Barta's rule for spinless fermions on the complete bipartite graph of 3 + 3 sites

The bonds ⟨ij⟩ are 1–4, 1–5, 1–6, 2–4, 2–5, 2–6, 3–4, 3–5, 3–6. N fermions have H = Σ [V nᵢnⱼ − t(cᵢ†cⱼ + cⱼ†cᵢ)]. Does Barta's rule, that E₀ ≥ min Hψ/ψ for positive ψ, apply to the lowest level E₀ of the sector named? Enclose that level.
  (a) N = 3; t = 1; V = 2; even under the site swap (1 4)(2 5)(3 6) and odd under the site swap (1 4)(2 6)(3 5)
  (b) N = 3; t = 1; V = 4; even under the site swap (1 4)(2 5)(3 6) and odd under the site swap (1 4)(2 6)(3 5)

Bounds are rounded outwards (lower ones down, upper ones up). Percentages come from the rounded numbers as printed.

(a) Label each site by its occupation, and order the creation operators by site. A symmetry relabels them, and reordering gives a sign. The amplitudes (with their weights) are ψ₁ on 111000 (2), ψ₂ on 110100 (4), ψ₃ on 110010 (4), ψ₄ on 110001 (4), ψ₅ on 100011 (2), ψ₆ on 011010 (4). The weight w counts the configurations that share an amplitude, up to a sign. H is symmetric for the squared norm Σ wψ², and ⟨H⟩ = Σ wψ(Hψ)/Σ wψ². Now
  (Hψ)₁ = −2ψ₂ − 2ψ₃ − 2ψ₄ − ψ₅ − 2ψ₆
  (Hψ)₂ = −ψ₁ + 4ψ₂ − ψ₃ + ψ₄
  (Hψ)₃ = −ψ₁ − ψ₂ + 5ψ₃ + ψ₅ − ψ₆
  (Hψ)₄ = −ψ₁ + ψ₂ + 3ψ₄ − ψ₅ + ψ₆
  (Hψ)₅ = −ψ₁ + 2ψ₃ − 2ψ₄ + 4ψ₅
  (Hψ)₆ = −ψ₁ − ψ₃ + ψ₄ + 4ψ₆
The rule needs every off-diagonal element of H to be negative or zero. Around ψ₂ → ψ₁ → ψ₄ → ψ₂ the elements are −1, −2, 1. An odd number are positive, and changing the signs of amplitudes keeps the elements' product. So they cannot all be made negative, and the rule does not apply.

For an upper bound, ψ = (11, 2, 2, 2, 2, 2) has Hψ = (−18, −3, −3, −3, −3, −3) and ⟨H⟩ = (−396 − 24 − 24 − 24 − 12 − 24)/(242 + 16 + 16 + 16 + 8 + 16) = −252/157 ≤ −1.6050.

Making every off-diagonal element negative can only lower E₀, as replacing ψ by |ψ| shows, and then the rule holds. That matrix maps (12, 3, 3, 4, 4, 3) to (−30, −7, −7, −10, −10, −7), so E₀ ≥ −5/2 = −2.5. Completing squares keeps the signs:
  ⟨ψ|H + 5/3|ψ⟩ = (4/51)(−3ψ₁ + 17ψ₂ − 3ψ₃ + 3ψ₄)² + (2/51)(−3ψ₁ + 6ψ₃ − 6ψ₄ + 17ψ₅)² + (4/51)(−3ψ₁ − 3ψ₃ + 3ψ₄ + 17ψ₆)² + (4/255)(10ψ₁ − 30ψ₃ − 21ψ₄)² + (4/1581)(62ψ₃ − 45ψ₄)² + (1768/465)ψ₄² ≥ 0,
so E₀ ≥ −5/3.

Hence −1.6667 ≤ E₀ ≤ −1.6050, a gap of 3.8% of the trial energy's depth below the best unsymmetrized configuration (at 0). Numerically (uncertified) E₀ ≈ −1.6056, so the lower bound has over 99% of the slack.

(b) Now
  (Hψ)₁ = −2ψ₂ − 2ψ₃ − 2ψ₄ − ψ₅ − 2ψ₆
  (Hψ)₂ = −ψ₁ + 8ψ₂ − ψ₃ + ψ₄
  (Hψ)₃ = −ψ₁ − ψ₂ + 9ψ₃ + ψ₅ − ψ₆
  (Hψ)₄ = −ψ₁ + ψ₂ + 7ψ₄ − ψ₅ + ψ₆
  (Hψ)₅ = −ψ₁ + 2ψ₃ − 2ψ₄ + 8ψ₅
  (Hψ)₆ = −ψ₁ − ψ₃ + ψ₄ + 8ψ₆
Around ψ₂ → ψ₁ → ψ₄ → ψ₂ the elements are −1, −2, 1, so again the rule does not apply.

For an upper bound, ψ = (9, 1, 1, 1, 1, 1) has Hψ = (−9, −1, −1, −1, −1, −1) and ⟨H⟩ = (−162 − 4 − 4 − 4 − 2 − 4)/(162 + 4 + 4 + 4 + 2 + 4) = −1.

With its off-diagonal elements made negative, H maps (11, 2, 2, 2, 2, 2) to (−18, 1, 1, −3, −3, 1), so E₀ ≥ −18/11 ≥ −1.6364. Better,
  ⟨ψ|H + 1|ψ⟩ = (4/9)(−ψ₁ + 9ψ₂ − ψ₃ + ψ₄)² + (2/9)(−ψ₁ + 2ψ₃ − 2ψ₄ + 9ψ₅)² + (4/3)(ψ₁ − 3ψ₃ − 3ψ₄ − 3ψ₆)² + (8/3)(−2ψ₃ − ψ₄ + 3ψ₆)² + 16(ψ₃ − ψ₄)² ≥ 0,
so E₀ ≥ −1. The bounds meet, so E₀ = −1.